The second Pᵉ level of three bosons on a centre of charge 6, by projecting the repulsion

Three identical spinless bosons of unit mass and charge −1 move around a fixed charge Z = 6. In the continuum and in atomic units, H = Σᵢ(pᵢ²/2 − 6/rᵢ) + Σᵢ<ⱼ 1/rᵢⱼ. The sector Pᵉ has L = 1 and even parity, with multiplets at E₁ ≤ E₂ ≤ …. Enclose E₂.

Bounds and ranges are rounded outwards (lower ends down, upper ends up), with the blocks' levels rounded down. The shares kept and each step's gap come from the printed numbers.

Without repulsion the orbitals lie at −18/n², and Pᵉ begins with 1s2p3p at −24.5; 1s2p4p at −23.625; 1s2p5p at −23.22. So E₂ ≥ −23.625. As Z → ∞ the second level becomes 1s2p4p. The hydrogenic Slater integrals of 1s2p4p, in units of Z, are F⁰ = 59/243, G¹ = 112/2187 for 1s2p; F⁰ = 120149/1953125, G¹ = 270144/48828125 for 1s4p; F⁰ = 1457/26244, F² = 65/6561, G⁰ = 560/177147, G² = 2128/531441 for 2p4p.

For a projector P on pair functions, Cauchy–Schwarz gives 1/r₁₂ ≥ P(P r₁₂ P)⁻¹P (Bazley). With a single function this replaces ⟨1/r₁₂⟩ by 1/⟨r₁₂⟩. At Z = 6 the three pairs of 1s2p4p Pᵉ are:
pair | number | ⟨1/r₁₂⟩ | ⟨r₁₂⟩ | share kept
1s2p P° | 1 | F⁰ + G¹/3 = 1.559 | 0.8514 | 75%
1s4p P° | 1 | F⁰ + G¹/3 = 0.3802 | 3.842 | 68%
2p4p Pᵉ | 1 | F⁰ − F²/5 − G⁰ + G²/5 = 0.3071 | 3.951 | 82%
Summed over pairs, that keeps 1.69 of a repulsion of 2.25.

Let P cover all pairs from 1s, 2p–4p, so that a boson outside this set feels no repulsion. Lower all omitted orbitals of each l to the first of them, written for instance ≥3d (Fox). This comparison Hamiltonian splits into blocks. The inner block, with all three in the set, has three states, starting at −22.323 and −21.797. The others have infinitely degenerate levels. Here are the lowest few, one for each symmetry of the core, which is named by its largest component:
1s + ≥3d, ≥3d: −18.000 − 18/9 − 18/9 ≥ −22.000
1s2p P° + ≥5p: −21.270 − 18/25 ≥ −21.990
The first undercuts −21.797, so E₂ ≥ −22.000.

Next we add hydrogenic shells or compact orbitals r^(l+j) exp(−4.8r), j = 0, 1, …, whose one-boson levels are also replaced by lower bounds. Compact (1,1) means one s and one p in all. At each step E₂ lies above the lesser of the two block columns, and below full CI in the same orbitals, all verified in interval arithmetic. Gaps are relative to 1.993, the best CI energy's rise above −23.625, and times leave out the integrals and the other moves.
step | added | states | inner block's second level | lowest other block | CI | gap | seconds | other moves tried, and their gaps
1 | 1s, 2p–4p | 3 | −21.797 | 1s + ≥3d, ≥3d at −22.000 | −21.245 | 38% | 0.09 | –
2 | 5p, 3d | 22 | −21.824 | P° + ≥6p at −21.762 | −21.579 | 12% | 0.02 | compact (1,1): 32%
3 | compact (1,1) | 45 | −21.737 | P° + ≥6p at −21.678 | −21.614 | 6.2% | 0.03 | 6p: 12%
4 | compact (2,2,1) | 122 | −21.675 | P° + ≥6p at −21.626 | −21.627 | 2.4% | 0.06 | 6p: 6.0%
5 | compact (3,3,2,1) | 297 | −21.662 | P° + ≥6p at −21.616 | −21.630 | 1.6% | 0.2 | 6p: 2.3%; 4d: 2.4%
6 | compact (5,4,3,2) | 638 | −21.654 | P° + ≥6p at −21.610 | −21.631 | 1.2% | 0.2 | 6p: 1.6%; 4d: 1.5%
7 | compact (7,6,5,4,3) | 2349 | −21.647 | P° + ≥6p at −21.604 | −21.632 | 0.75% | 0.6 | 6p: 1.1%; 4d: 1.1%
8 | 4d | 2707 | −21.646 | P° + ≥6p at −21.604 | −21.632 | 0.70% | 0.8 | 6p: 0.70%
9 | 6p | 3014 | −21.646 | P° + ≥7p at −21.472 | −21.632 | 0.70% | 0.6 | –
Step 2 moves the limiting block's ≥3d to ≥4d for two bosons, worth 18(1/9 − 1/16 + 1/9 − 1/16) = 1.75, and the bound, now set by the inner block, gains 0.176. Thus −21.646 ≤ E₂ ≤ −21.632, from step 9.

These diagnostics are uncertified, and use unrounded values. The last CI state's repulsion of 1.74 comes mainly from the pair symmetries below. The fourth column is the share that the projection misses in each step's own CI state. The last is how far the second inner level, whichever state that then is, falls if this symmetry's repulsion is dropped.
symmetry | pairs | repulsion | missed at steps 1–9 | fall
P° | 2.00 | 1.52 | 23%, 13%, 4.9%, 2.3%, 1.6%, 1.2%, 0.77%, 0.76%, 0.75% | 1.69
Pᵉ | 1.00 | 0.221 | 16%, 2.0%, 1.8%, 1.1%, 0.96%, 0.77%, 0.44%, 0.066%, 0.049% | 0.238
In all 0.012 is missed, 99% of it in P° pairs, against a last gap of 0.014. Traces aside, the CI state (in brackets, the inner block's) has 1.000 (1.000) s and 2.000 (2.000) p bosons, and in unscreened orbitals it includes 46% (47%) 1s2p4p, 41% (40%) 1s2p5p, 8.0% (8.0%) 1s2p3p and 1.7% (1.6%) 1s3p5p.

A core with L = 0 and even parity can't couple with a free boson to Pᵉ. The Pᵉ continuum starts at the lowest P° level of two bosons, which a separate calculation puts in [−21.094, −21.093]. So E₂ is bound by 0.538 to 0.553. Step 9's other eigenvalues put E₁ in [−22.104, −22.089]. With the inner block's next level in place of its second, the lower bound on E₃ first clears −21.632 at step 4, with −21.626, and reaches −21.472 at step 9, which proves E₃ − E₂ ≥ 0.160.

Beyond first order, Δ = E₂ + (21/32)Z² − 0.37441Z lies in [−0.268, −0.253]. Projection and CI at other charges give:
Z = 4 (1s, 2p–8p, 3d–4d + 25 compact): E₂ in [−9.2598, −9.2545], Δ in [−0.2575, −0.2521]
Z = 10 (1s, 2p–6p, 3d–4d + 25 compact): E₂ in [−62.166, −62.136], Δ in [−0.286, −0.255]